Replacing the long-range repulsion in an acyclic C₁₀H₁₂ non-Kekulé diradical by a short-range lower bound

The molecule is C₁₀H₁₂, with the SMILES [CH2]C(=C)C=CC(=C)C([CH2])=C. Its 10 carbons, numbered in that order, have one π orbital each, and the nine bonds are 1–2–3, 4–5–6–7, 8–9, 2–4, 6–8 and 8–10. The Hamiltonian is H = −t Σ hᵢⱼ + U Σ nᵢ↑nᵢ↓ + Σ Vᵢⱼ(nᵢ − 1)(nⱼ − 1), where hᵢⱼ = Σσ (c†ᵢσ cⱼσ + h.c.) hops along a bond. Here t = 2.4 eV and U = 11.26 eV. The geometry is idealized as flat, with bonds of 1.4 Å and 120° angles; 1–2–4–5, 2–4–5–6, 4–5–6–8 and 5–6–8–9 are trans. The last sum has each pair of atoms once. At r Å apart, Vᵢⱼ is Ohno's form U/√(1 + (Ur/14.4)²) rounded to 0.01 eV, which at the shortest distances gives 7.59 eV at 1.40 Å, 5.25 eV at 2.425 Å and 4.68 eV at 2.80 Å.

E₀ is the lowest energy of this finite Pariser–Parr–Pople model with 10 π electrons. How much of the repulsion can a short-range model keep, while staying below it as an operator?

Bounds are rounded outwards (lower ones down, upper ones up), and the uniform repulsion W is rounded down. Errors come from the printed numbers.

Up to one-body terms the repulsion is ½Σᵢⱼ Vᵢⱼnᵢnⱼ, with Vᵢᵢ = U. Some of its rows are:
atom 1: 11.26, 7.59, 5.25, 5.25, 3.67, 2.87, 2.77, 2.31, 1.95, 2.20
atom 2: 7.59, 11.26, 7.59, 7.59, 5.25, 3.67, 3.28, 2.87, 2.31, 2.77
atom 3: 5.25, 7.59, 11.26, 5.25, 4.68, 3.28, 2.77, 2.77, 2.20, 2.87
atom 4: 5.25, 7.59, 5.25, 11.26, 7.59, 5.25, 4.68, 3.67, 2.87, 3.28
atom 5: 3.67, 5.25, 4.68, 7.59, 11.26, 7.59, 5.25, 5.25, 3.67, 4.68
atom 6: 2.87, 3.67, 3.28, 5.25, 7.59, 11.26, 7.59, 7.59, 5.25, 5.25
atom 7: 2.77, 3.28, 2.77, 4.68, 5.25, 7.59, 11.26, 5.25, 4.68, 3.67
atom 8: 2.31, 2.87, 2.77, 3.67, 5.25, 7.59, 5.25, 11.26, 7.59, 7.59

Put xᵢ = nᵢ − 1, so that Σxᵢ = 0; all eigenvalues below are on such neutral vectors. If V − W is positive semidefinite on them, dropping ½x·(V − W)x can only lower the energy. This is Onsager's argument, and it leaves the repulsion W and a one-body potential. The simpler model's ground state, tried in the full H, also gives an upper bound. A uniform on-site W can be as large as V's least eigenvalue, 1.823 eV, whose charge pattern is (0.04, −0.20, 0.09, 0.26, −0.40, 0.60, −0.25, −0.49, 0.17, 0.18). With W = 1.82 eV, the dropped term's mean in H's numerical ground state is spread over V's eigenvectors as follows.

eigenvalue v | ⟨x²⟩ along it | ½(v − 1.82)⟨x²⟩
1.823 | 0.6753 | 0.001
2.167 | 0.5988 | 0.104
3.167 | 0.5295 | 0.357
4.177 | 0.4578 | 0.540
5.523 | 0.2386 | 0.442
5.873 | 0.2472 | 0.501
7.352 | 0.2248 | 0.622
10.166 | 0.0776 | 0.324
19.791 | 0.0389 | 0.350

A small semidefinite program then chooses, for each of three ranges, a W that is positive semidefinite on neutral vectors and makes that mean nearly least, and V − W ⪰ 0 is checked exactly after rounding. The table has each entry where some W isn't 0.

atom or pair | V | W on-site | W up to one bond | W up to two bonds
1 | 11.26 | 5.78 | 4.55 | 10.11
2 | 11.26 | 0.47 | 5.08 | 8.64
3 | 11.26 | 5.09 | 6.22 | 8.37
4 | 11.26 | 2.60 | 4.51 | 6.58
5 | 11.26 | 1.71 | 2.96 | 3.60
6 | 11.26 | 0.94 | 4.42 | 5.30
7 | 11.26 | 3.67 | 5.74 | 4.81
8 | 11.26 | 0.23 | 3.02 | 7.42
9 | 11.26 | 5.26 | 5.12 | 7.12
10 | 11.26 | 5.41 | 4.86 | 7.96
1–2 | 7.59 | 0 | 1.67 | 5.87
2–3 | 7.59 | 0 | 2.10 | 4.94
2–4 | 7.59 | 0 | 1.69 | 4.27
4–5 | 7.59 | 0 | 0.82 | 1.56
5–6 | 7.59 | 0 | 1.03 | 1.52
6–7 | 7.59 | 0 | 1.76 | 1.61
6–8 | 7.59 | 0 | 1.04 | 3.04
8–9 | 7.59 | 0 | 0.86 | 3.88
8–10 | 7.59 | 0 | 0.70 | 4.24
1–3 | 5.25 | 0 | 0 | 3.50
1–4 | 5.25 | 0 | 0 | 2.94
2–5 | 5.25 | 0 | 0 | 0.47
3–4 | 5.25 | 0 | 0 | 2.17
4–6 | 5.25 | 0 | 0 | 0.19
5–7 | 5.25 | 0 | 0 | −0.16
5–8 | 5.25 | 0 | 0 | 0.49
6–9 | 5.25 | 0 | 0 | 1.06
6–10 | 5.25 | 0 | 0 | 1.45
7–8 | 5.25 | 0 | 0 | 0.58
9–10 | 5.25 | 0 | 0 | 2.26

Each interacting model's energy is certified by Barta's inequality in Lieb's cone of spin-reflection-positive states, in about 0.4 s. The best determinant found, with Sᶻ = 1, gives −17.415 eV, which is 1.113 eV above the last row's upper bound. Errors are measured from that bound, as shares of this correlation energy.

W | largest eigenvalue of V − W | dropped term's mean in H's state | Σ⟨nᵢ↑nᵢ↓⟩ in the simpler model | E₀ ≥ | E₀ ≤ | lower bound's error
none (Hartree) | 19.79 | 6.049 | degenerate | −26.198 | – | 689%
uniform on-site | 17.97 | 3.241 | 1.93 | −22.394 | −17.727 | 347%
on-site | 16.96 | 2.036 | 1.71 | −20.874 | −18.138 | 211%
up to one bond | 12.80 | 0.929 | 1.64 | −19.545 | −18.422 | 91%
up to two bonds | 3.60 | 0.421 | 1.58 | −18.973 | −18.501 | 40%
all of V | 0.00 | 0.000 | 1.54 | −18.529 | −18.528 | –

Cutting V off in the fluctuations x, while keeping the one-body potential, isn't safe. Taking U alone or U and the bonds' Vᵢⱼ as W leaves least eigenvalues of −9.44 and −10.21 eV in V − W, and gives energies of about −10.706 and −20.081 eV, the first of which is above E₀.